Bazley's bounds for two electrons on a sphere

Two electrons on the surface of a sphere in ℝ³ have H = −½(∇₁² + ∇₂²) + V, with V = 0.5/r along the chord r, for unit radius. For a radius of 0.5 bohr the energy is E/0.25 hartree. E is the second level of symmetry ¹S, whose states are functions of r alone.

Bounds are rounded outwards (lower ones down, upper ones up). Gaps and other percentages come from the printed numbers.

Write the state as f(r) times the free state with orbital momenta 0 and 0. On f, H = K + V, and means ⟨…⟩ have the weight r on [0, 2]. Here Krᵏ = ¼k(k + 2) rᵏ − k² rᵏ⁻², so Kr² = −4 + 2r² and Kr⁴ = −16r² + 6r⁴. ⟨Krᵏ⟩ = 0 and ⟨r⟩ = 4/3 give ⟨r⁻¹⟩ = 1, ⟨r²⟩ = 2, ⟨r³⟩ = 16/5, ⟨r⁴⟩ = 16/3, ⟨r⁵⟩ = 64/7, ⟨r⁶⟩ = 16, ⟨r⁷⟩ = 256/9, ⟨r⁸⟩ = 256/5 and ⟨r⁹⟩ = 1024/11.

K has eigenfunctions f₀ = 1, f₁ = 1 − (1/2)r² and f₂ = 1 − (3/2)r² + (3/8)r⁴, at 0, 2 and 6, and ⟨f₁²⟩ = ⟨1 − r² + (1/4)r⁴⟩ = 1 − 2 + 4/3 = 1/3 and ⟨f₂²⟩ = ⟨1 − 3r² + 3r⁴ − (9/8)r⁶ + (9/64)r⁸⟩ = 1 − 6 + 16 − 18 + 36/5 = 1/5. If P projects on the first n, Schwarz's inequality gives Bazley's V ≥ P(PV⁻¹P)⁻¹P. K plus this smaller operator is an n × n matrix with all other levels untouched, so its levels are lower bounds. V⁻¹ = r/0.5 needs
⟨f₀|r|f₀⟩ = ⟨r⟩ = 4/3
⟨f₀|r|f₁⟩ = ⟨r − (1/2)r³⟩ = 4/3 − 8/5 = −4/15
⟨f₁|r|f₁⟩ = ⟨r − r³ + (1/4)r⁵⟩ = 4/3 − 16/5 + 16/7 = 44/105
⟨f₀|r|f₂⟩ = ⟨r − (3/2)r³ + (3/8)r⁵⟩ = 4/3 − 24/5 + 24/7 = −4/105
⟨f₁|r|f₂⟩ = ⟨r − 2r³ + (9/8)r⁵ − (3/16)r⁷⟩ = 4/3 − 32/5 + 72/7 − 16/3 = −4/35
⟨f₂|r|f₂⟩ = ⟨r − 3r³ + 3r⁵ − (9/8)r⁷ + (9/64)r⁹⟩ = 4/3 − 48/5 + 192/7 − 32 + 144/11 = 292/1155.
Normalized, V⁻¹ ≈ [[2.667, −0.9238, −0.1704], [−0.9238, 2.514, −0.8853], [−0.1704, −0.8853, 2.528]], which is inverted before rounding.
For n = 2, inverting and adding K gives [[0.4297, 0.1579], [0.1579, 2.4557]], with second eigenvalue 1.4427 + √(1.013² + 0.1579²) ≈ 2.468 < 6, so E ≥ 2.467.
For n = 3, inverting and adding K gives [[0.4512, 0.2013, 0.1009], [0.2013, 2.5435, 0.2039], [0.1009, 0.2039, 6.4737]], with second eigenvalue 2.551 < 12, so E ≥ 2.551.

From above, ⟨1/r − (1/2)r⟩ = 1 − 2/3 = 1/3 and ⟨1/r − r + (1/4)r³⟩ = 1 − 4/3 + 4/5 = 7/15 give the Ritz matrix [[0.500, 0.289], [0.289, 2.700]], with second eigenvalue 1.6 + √(1.1² + 0.289²) ≈ 2.737. Here are the bounds on E, with gaps relative to V's shift of this level, about 0.670.
n | lower | upper | gap
2 | 2.467 | 2.738 | 40%
3 | 2.551 | 2.689 | 21%
4 | 2.585 | 2.679 | 14%
8 | 2.630 | 2.672 | 6.3%
16 | 2.651 | 2.671 | 3.0%
32 | 2.6607 | 2.6702 | 1.4%
The last step divides the gap by 3.0/1.4 ≈ 2.1 ≈ 2^1.1, and 98% of the rest is the lower bound's, measured from the middle of the final enclosure. Even functions miss the cusp f′(0)/f(0) = 1/2. Inner projections and Rayleigh–Ritz on 6 powers of r, odd ones included (20 ms), give 2.670053115 ≤ E ≤ 2.670053194.